A Delsarte–Yudin test of a cyclic code of length 13 and dimension 6 over GF(3) as a ground state of 1/(r² + 2) on S²⁵

N = 729 classical particles lie on the unit sphere in ℝ²⁶, and r is the chord between two. The energy E sums 1/(r² + 2) over all 265356 pairs, and E₀ is its minimum. The candidate is the sequences of length 13 over GF(3) that obey the linear recurrence with characteristic polynomial z⁶ + z⁵ + z² + 1, with each symbol replaced by a vertex of an equilateral triangle centred at 0 and the whole vector normalized.

Bounds are rounded outwards (lower ones down, upper ones up). Unlike other decimals, differences from a bound (also as percentages) use its printed value.

Words that differ in w places have the inner product 1 − (3/26)w. The code is linear, and listing it gives each word's partners as 156 at w = 6, 494 at w = 9, 78 at w = 12.

With t = x·y = 1 − r²/2, a pair has f(t) = 1/(4 − 2t). The zonal polynomials of S²⁵ are P₁ = t, P₂ = (26t² − 1)/25, P₃ = (28t³ − 3t)/25, P₄ = (280t⁴ − 56t² + 1)/225, P₅ = (64t⁵ − 20t³ + t)/45, P₆ = (2176t⁶ − 960t⁴ + 90t² − 1)/1305, … Decimals are calculated from unrounded values, and then rounded.
t | partners n | f | P₂ | P₃ | P₄ | P₅
−5/13 | 78 | 13/62 | 37/325 | −193/10985 | −3671/714025 | 1771/371293
−1/26 | 494 | 13/53 | −1/26 | 10/2197 | 233/57122 | −308/371293
4/13 | 156 | 13/44 | 19/325 | −236/54925 | −5687/714025 | −812/371293
So E/N = ½ Σ n f = 1659242/18073. The candidate's structure factors S_k = 1 + Σ n P_k are S₁ = 0, S₂ = 0, S₃ = 5103/4225, S₄ = 15066/10985, S₅ = 17739/28561, S₆ = 0.66359, so it's a 2-design. Any configuration's S_k are sums of squares, and for h = Σ c_k P_k,
2E/N = 729c₀ − h(1) + Σ n (f − h) + Σ_(k≥1) c_k S_k.
A bound needs h ≤ f and c₁, c₂, … ≥ 0.

Interpolating f at its own −5/13, −5/13, −1/26, −1/26, 4/13, 4/13 gives Newton coefficients 13/62, 169/1922, 2197/50933, 57122/2699449, 0.012504, 0.007388727, and h = 0.2524699 + 0.1284878 P₁ + 0.06322043 P₂ + 0.03006013 P₃ + 0.0132449 P₄ + 0.005195199 P₅. It proves E₀/N ≥ 91.7789, and misses the candidate by (c₃S₃ + c₄S₄ + c₅S₅)/2 ≈ 0.029.

In an ideal 5-design, the 728 partners would have Σt = −1, Σt² = 703/26, Σt³ = −1, Σt⁴ = 1459/728, Σt⁵ = −1. Gauss quadrature puts them at the roots of 9856t³ + 9100t² − 406t − 325, that is at −0.9294, −0.1853, 0.1915, with weights 1.46, 368.26, 358.29. Let h touch f nearby. The divided differences of f at −9/10, −9/10, −1/5, −1/5, 1/5, 1/5 are
order 0: 5/29, 5/29, 5/22, 5/22, 5/18, 5/18
order 1: 50/841, 25/319, 25/242, 25/198, 25/162
order 2: 250/9251, 125/3509, 125/2178, 125/1782
order 3: 1250/101761, 625/31581, 625/19602
order 4: 6250/915849, 3125/284229
order 5: 31250/8242641
Newton's products expand as
t + 9/10 = 9/10 + P₁
(t + 9/10)² = 1103/1300 + (9/5) P₁ + (25/26) P₂
(t + 9/10)²(t + 1/5) = 1553/6500 + (447/350) P₁ + (25/13) P₂ + (25/28) P₃
(t + 9/10)²(t + 1/5)² = 11023/113750 + (2211/3500) P₁ + (177/104) P₂ + (55/28) P₃ + (45/56) P₄
(t + 9/10)²(t + 1/5)²(t − 1/5) = 11183/2275000 + (6449/70000) P₁ + (241/520) P₂ + (577/448) P₃ + (45/28) P₄ + (45/64) P₅
So h = 0.2524652 + 0.1284447 P₁ + 0.06297867 P₂ + 0.02925533 P₃ + 0.01157689 P₄ + 0.00266573 P₅. The slack f − h = (31250/8242641)(t + 9/10)²(t + 1/5)²(t − 1/5)²/(2 − t) is nonnegative on [−1, 1). Hence E₀/N ≥ (729c₀ − h(1))/2 ≈ (729 × 0.2524652 − 0.487387)/2, and
91.7798 ≤ E₀/N ≤ 91.8078.

These bounds differ by 0.0280, which is 31% of the 0.0917 saved over random positions. Of the slack, 0.7% comes from t = −5/13, 1.8% from t = −1/26, 2.7% from t = 4/13, 63.3% from S₃, 28.5% from S₄ and 3.0% from S₅.

Lower degrees give 90.93 (degree 1, contacts at −0.001), 91.51 (degree 2, contacts at −1, 0.036), 91.774 (degree 3, contacts at −0.211, 0.176) and 91.779 (degree 4, contacts at −1, −0.188, 0.19).